Building a superpotential for a sum of two powers, one function at a time

In the continuum in three dimensions, H = −∇² + V(r) (ħ = 1, mass ½), with V(r) = r² + 0.2r^(3/2). Bound the lowest level E with ℓ = 0 and with ℓ = 1 by factorizing H. Errors are relative to the kinetic energy.

Bounds are rounded outwards (lower ones down, upper ones up). Errors come from the printed numbers, unless stated otherwise.

For ℓ = 0 and any φ(r), let A = d/dr − 1/r + φ. On reduced radial functions H = A†A + L, where L = V + φ′ + 2φ/r − φ², so E ≥ inf L (Barta), as A†A ≥ 0. If the solution of Au = 0 has a finite norm and energy, it gives the upper bound ⟨L⟩. Maximizing inf L is a convex problem. Of 34 candidate terms, each step adds the one that does best and can be rounded and proved in interval arithmetic, with near ties going to the shorter formula. A few of the others, picked by rank, are compared with it, using unrounded and uncertified optima. The tables give each step's bounds, L at a few radii, and the time to round and prove the lower bound. Errors are measured from the middle of the node count's interval.

1. Alone, r/√(25 + r²) leaves an error of 2.6%. Using r/(25 + r²) instead would make it 2.3 times as large, and using r e^(−0.04r²) instead would make it 2.5 times as large. With φ = 5.4r/√(25 + r²), L = 0.2r^(3/2) + r² + 16.2/√(25 + r²) − 29.16r²/(25 + r²) − 5.4r²/(25 + r²)^(3/2) ≥ 3.208, tightest at r ≈ 1.2. Here u = r exp(−5.4√(25 + r²)).
2. Adding r e^(−0.04r²) removes 65% of the error. That gain would be 96% as large with r, under 1% with √(2 + r) and under 1% with a constant. With φ = 8.5r/√(25 + r²) − 0.621r e^(−0.04r²), L = 0.2r^(3/2) + r² − 1.863e^(−0.04r²) + 0.04968r²e^(−0.04r²) + 25.5/√(25 + r²) − 0.385641r²e^(−0.08r²) + 10.557r²e^(−0.04r²)/√(25 + r²) − 72.25r²/(25 + r²) − 8.5r²/(25 + r²)^(3/2) ≥ 3.235, tightest at r ≈ 0 and 1.5. Here u = r exp(−8.5√(25 + r²) − 7.7625e^(−0.04r²)).
3. Adding r e^(−2r) removes 96% of the error. That gain would be 98% as large with r/(0.25 + r²), 94% with e^(−0.2r) and 15% with r. With φ = 9.48r/√(25 + r²) − 0.8265r e^(−0.04r²) + 0.021r e^(−2r), φ′ = 237/(25 + r²)^(3/2) + 0.03306(2r² − 25)e^(−0.04r²) + 0.021(1 − 2r)e^(−2r) and L ≥ 3.24915, tightest at r ≈ 0.60 and 1.5.
4. Adding r/√(0.04 + r²) removes 37% of the error. That gain would be 66% as large with r e^(−5r). With φ = 9.478r/√(25 + r²) − 0.8243r e^(−0.04r²) + 0.032r e^(−2r) − 0.00334r/√(0.04 + r²), φ′ = 236.95/(25 + r²)^(3/2) + 0.032972(2r² − 25)e^(−0.04r²) + 0.032(1 − 2r)e^(−2r) − 0.0167/(1 + 25r²)^(3/2) and L ≥ 3.24939, tightest at r ≈ 0.68 and 1.5.

A validated node count gives 3.24980286 < E < 3.24980287, with a kinetic energy near 1.59.
step | lower | error | upper | error | L(0.2) | L(0.61) | L(1.1) | L(1.6) | L(2) | time
1 | 3.208 | 2.6% | 3.2521 | 0.14% | 3.247 | 3.240 | 3.210 | 3.246 | 3.414 | 20 ms
2 | 3.235 | 0.93% | 3.249848 | 0.0028% | 3.247 | 3.257 | 3.245 | 3.236 | 3.261 | 30 ms
3 | 3.24915 | 0.041% | 3.24980308 | 0.000014% | 3.25507 | 3.24915 | 3.24962 | 3.24922 | 3.25155 | 70 ms
4 | 3.24939 | 0.026% | 3.24980305 | 0.000012% | 3.25033 | 3.24942 | 3.24962 | 3.24950 | 3.25161 | 0.2 s

Refitting without one term multiplies the final unrounded error by 200 (r/√(25 + r²)), 86 (r e^(−0.04r²)), 2.9 (r e^(−2r)) and 1.6 (r/√(0.04 + r²)). At step 4 the dual optimum (uncertified), the lowest-energy distribution that these terms can't rule out, puts probabilities 0.021, 0.433, 0.543 and 0.003 at r ≈ 0.115, 0.662, 1.47 and 3.96. Its ⟨r⟩ ≈ 1.10 and ⟨V⟩ ≈ 1.66 compare with the true 1.09 and 1.66.

For ℓ = 1, L = V + φ′ + 4φ/r − φ².

1. Alone, r/√(25 + r²) leaves an error of 3.1%. Using r/(25 + r²) instead would make it 2.2 times as large, and using r e^(−0.04r²) instead would make it 2.4 times as large. With φ = 5.5r/√(25 + r²), L = 0.2r^(3/2) + r² + 27.5/√(25 + r²) − 30.25r²/(25 + r²) − 5.5r²/(25 + r²)^(3/2) ≥ 5.295, tightest at r ≈ 1.6. Here u = r² exp(−5.5√(25 + r²)).
2. Adding r e^(−0.04r²) removes 84% of the error. That gain would be 95% as large with r. With φ = 9r/√(25 + r²) − 0.7273r e^(−0.04r²), L = 0.2r^(3/2) + r² − 3.6365e^(−0.04r²) + 0.058184r²e^(−0.04r²) + 45/√(25 + r²) − 0.52896529r²e^(−0.08r²) + 13.0914r²e^(−0.04r²)/√(25 + r²) − 81r²/(25 + r²) − 9r²/(25 + r²)^(3/2) ≥ 5.363, tightest at r ≈ 0 and 1.7. Here u = r² exp(−9√(25 + r²) − 9.09125e^(−0.04r²)).
3. Adding e^(−2r) removes 89% of the error. That gain would be 98% as large with 1/r. With φ = 9.49r/√(25 + r²) − 0.8316r e^(−0.04r²) + 0.01e^(−2r), φ′ = 237.25/(25 + r²)^(3/2) + 0.033264(2r² − 25)e^(−0.04r²) − 0.02e^(−2r) and L ≥ 5.3742, tightest at r ≈ 0.78 and 1.6.

A validated node count gives 5.37556693 < E < 5.37556694, with a kinetic energy near 2.64.
step | lower | error | upper | error | L(0.4) | L(0.97) | L(1.4) | L(2) | L(3) | time
1 | 5.295 | 3.1% | 5.3791 | 0.13% | 5.494 | 5.395 | 5.311 | 5.359 | 6.498 | 10 ms
2 | 5.363 | 0.48% | 5.375603 | 0.0014% | 5.383 | 5.383 | 5.369 | 5.368 | 5.515 | 30 ms
3 | 5.3742 | 0.052% | 5.3755680 | 0.000040% | 5.3878 | 5.3747 | 5.3744 | 5.3763 | 5.3905 | 0.1 s

At step 3 the dual optimum (uncertified), the lowest-energy distribution that these terms can't rule out, puts probabilities 0.186, 0.805 and 0.009 at r ≈ 0.713, 1.62 and 4.11. Its ⟨r⟩ ≈ 1.47 and ⟨V⟩ ≈ 2.73 compare with the true 1.46 and 2.73.

These factorizations alone put the excitation energy between 2.1243 and 2.1262.